Valence bonds for a Heisenberg magnet on a graph of five sites and six bonds

Site i has spin sᵢ and spin vector Sᵢ (ħ = 1). Enclose the lowest level E₀ of total spin 1/2, for
  (a) H = 2S₁·S₂ + 2S₁·S₃ + 3S₂·S₃ + 2S₂·S₄ + 2S₃·S₄ + 3S₃·S₅, with all spins 1/2
  (b) H = 2S₁·S₂ + S₁·S₃ + 2S₂·S₃ + 2S₂·S₄ + S₃·S₄ + S₃·S₅, with all spins 1/2
  (c) H = 2S₁·S₂ + 2S₁·S₃ + S₂·S₃ + 2S₂·S₄ + 2S₃·S₄ + 3S₃·S₅, with all spins 1/2

Bounds, including those on percentages, are rounded outwards (lower ones down, upper ones up). Percentages come from the rounded numbers as printed.

(a) Let (i j) be the singlet ↑ᵢ↓ⱼ − ↓ᵢ↑ⱼ, and let the unpaired spin point up. A basis is a = (1 2)(3 4), b = (2 3)(4 5), c = (1 2)(4 5), d = (1 4)(2 3), e = (2 5)(3 4). The operator Tᵢⱼ = ½ − 2Sᵢ·Sⱼ is 1 minus the swap, and crossed bonds reduce by (1 3)(2 4) = (1 2)(3 4) + (1 4)(2 3) and (1 3)↑₂ = (1 2)↑₃ + (2 3)↑₁. It turns a, b, c, d, e into
  T₁₂: 2a, −c, 2c, −a, −a
  T₁₃: a + d, b + c, b + c, a + d, −a − b − c − d
  T₂₃: −d, 2b, −b, 2d, −b
  T₂₄: a + d, b + e, −a − b − d − e, a + d, b + e
  T₃₄: 2a, −e, −a, −a, 2e
  T₃₅: a + c, b + e, a + c, −a − b − c − e, b + e
Here H = 7/2 + K/2 with K = −2T₁₂ − 2T₁₃ − 3T₂₃ − 2T₂₄ − 2T₃₄ − 3T₃₅, and
  Ka = −15a − 3c − d
  Kb = −13b − 3e
  Kc = a + 3b − 9c + 2d + 2e
  Kd = 3a + 3b + 3c − 10d + 3e
  Ke = 4a + 2c + 2d − 9e

The characteristic polynomial is x⁵ + 56x⁴ + 1230x³ + 13240x² + 69809x + 144144 = (x + 7)(x + 9)(x + 11)(x + 13)(x + 16). The lowest root is −16. Hence E₀ = −9/2 = −4.5. The best single pairing, (1 2)(3 5), has −15/4, so resonance supplies about 17% of E₀. An eigenvector is −6a + 4b − 3c − d + 3e.

(b) Here H = 9/4 + K/2 with K = −2T₁₂ − T₁₃ − 2T₂₃ − 2T₂₄ − T₃₄ − T₃₅, and
  Ka = −10a − c − d
  Kb = −8b + c − 2e
  Kc = 2a + 3b − 6c + 2d + 2e
  Kd = a + b + c − 7d + e
  Ke = 3a + c + d − 5e

The characteristic polynomial is x⁵ + 36x⁴ + 506x³ + 3464x² + 11529x + 14916 = (x² + 12x + 33)(x³ + 24x² + 185x + 452). At x = −10.3 − u, x³ + 24x² + 185x + 452 is −(u³ + 6.9u² + 8.87u + 0.067), which has no zero for u ≥ 0, and at x = −10.29 it has the other sign, about 0.021. The factor x² + 12x + 33 first vanishes at −6 − √3 ≈ −7.73. So the lowest root lies between −10.3 and −10.29. Hence −2.9 ≤ E₀ ≤ −2.895. The best single pairing, (1 3)(2 4), has −9/4, so resonance supplies between 22% and 23% of E₀.

(c) Here H = 3 + K/2 with K = −2T₁₂ − 2T₁₃ − T₂₃ − 2T₂₄ − 2T₃₄ − 3T₃₅, and
  Ka = −15a − 3c − 3d
  Kb = −9b − 3e
  Kc = a + b − 9c + 2d + 2e
  Kd = 3a + 3b + 3c − 6d + 3e
  Ke = 4a − 2b + 2c + 2d − 9e

The characteristic polynomial is x⁵ + 48x⁴ + 890x³ + 7968x² + 34425x + 57456 = (x² + 16x + 57)(x³ + 32x² + 321x + 1008). At x = −15.44 − u, x³ + 32x² + 321x + 1008 is −(u³ + 14.32u² + 48.0208u + 0.441…), and at x = −15.43 it is about 0.037. The factor x² + 16x + 57 first vanishes at −8 − √7 ≈ −10.65. So the lowest root lies between −15.44 and −15.43. Hence −4.72 ≤ E₀ ≤ −4.715. The best single pairing, (1 2)(3 5), has −15/4, so resonance supplies between 20% and 21% of E₀.